2 particles with the Coulomb repulsion 1/r in a periodic 3D cell

2 identical classical particles lie in a periodic cell of volume 2, which is a 1 : 1 : 2 box. They and their images interact by v(r) = 1/r, in a uniform neutralizing background. Enclose e₀, the least value of the energy per particle e.

Bounds, including those on the frustration, are rounded outwards (lower ones down, upper ones up). Gaps come from the printed bounds.

The edges are 1, 1, 2, and the wave exp(2πik·x) with indices (n₁ n₂ n₃) has k² = q/4, where q = 4n₁² + 4n₂² + n₃². Take Ewald's split v = s + w with s = erfc(√π r)/r, and let a hat denote the Fourier transform. Then e = b + ½ Σ s(r) + ½ Σ m ŵ(k). The first sum is over a particle's partners and images, averaged over particles, and the second over k ≠ 0, with m = |Σ exp(2πik·x)|²/4. The constant is b = [−ŝ(0) − w(0)]/2 = −1.5. Both sums are nonnegative, and a particle's own images give 0.0249, so e₀ ≥ −1.4751.

A Bravais lattice fits if its reciprocal basis has integer indices with determinant ±2. The best found are:
basis | q | first three r (partners) | ½ Σ s | ½ Σ m ŵ | e, at most
(0 0 2) (1 0 1) (0 1 1) | 4, 5, 5 | 1 (4), 1.225 (8), 1.414 (4) | 0.031937392 | 0.034468595 | −1.43359401
(1 0 0) (0 0 2) (0 1 1) | 4, 4, 5 | 1 (4), 1.118 (4), 1.414 (4) | 0.03447 | 0.03863 | −1.42690
(1 0 0) (0 1 0) (0 0 2) | 4, 4, 4 | 1 (6), 1.414 (12), 1.732 (8) | 0.0383 | 0.0431 | −1.4186
(0 0 1) (1 1 0) (1 −1 0) | 1, 8, 8 | 0.707 (4), 1 (4), 1.414 (4) | 0.241 | 0.596 | −0.663
None of 304 numerical descents beats the first.

Following Delsarte and Yudin, move a function g(x) = Σ g_k cos(2πk·x)/2 from the first sum to the second. Both stay nonnegative if g lies below s summed over images and g_k ≥ −ŵ(k), and the bound rises by [g₀ − g(0)]/2. Linear programs find g, and Taylor bounds on boxes prove the inequality. Gaps are relative to the 0.0664 between b and the upper bound. Unused waves have g_k = 0, so their ½ Σ m ŵ is dropped, which is listed for the best trial on the same scale. The relaxed (dual) optimum can give an unused wave an impossible m ≤ −0.002, and the first with k² < 5.5 is named.
q up to | waves | lower bound | gap | dropped | violated | seconds
1 | 2 | −1.4681 | 52% | 52% | – | 0.09
4 | 8 | −1.4544 | 31% | 31% | – | 0.09
9 | 38 | −1.4336437 | 0.075% | under 0.1% | – | 0.1 (second of two passes)
13 | 54 | −1.43359495 | 0.0014% | under 0.1% | – | 0.09 (second of two passes)
So −1.43359495 ≤ e₀ ≤ −1.43359401. The smallest gaps also reflect the solver's tolerance, which tightens from row to row.

Some waves of the best certificate, with m averaged over those related by symmetry (uncertified; 0 means zero within the solvers' tolerance):
indices | number | q | k | ŵ | ŵ + g_k | m, relaxed | m, trial
(0 0 1) | 2 | 1 | 0.500 | 0.581 | 0.0053 | 0 | 0
(0 0 2) | 2 | 4 | 1.000 | 0.0138 | 0 | 1 | 1
(1 0 0) | 4 | 4 | 1.000 | 0.0138 | 0.00016 | 0 | 0
(1 0 1) | 8 | 5 | 1.118 | 0.00502 | 0 | 1 | 1
(1 0 2) | 8 | 8 | 1.414 | 0.000297 | 8.0×10⁻⁵ | 0 | 0
(1 1 0) | 4 | 8 | 1.414 | 0.000297 | 0 | 1 | 1
(0 0 3) | 2 | 9 | 1.500 | 0.000120 | 0.0010 | 0 | 0
(1 1 1) | 8 | 9 | 1.500 | 0.000120 | 6.8×10⁻⁵ | 0 | 0
(1 1 2) | 8 | 12 | 1.732 | 8.56×10⁻⁶ | 0 | 1 | 1

The infinite bcc crystal has e = −1.44423075. This cell provably frustrates it, by between 0.0106 and 0.0107 per particle.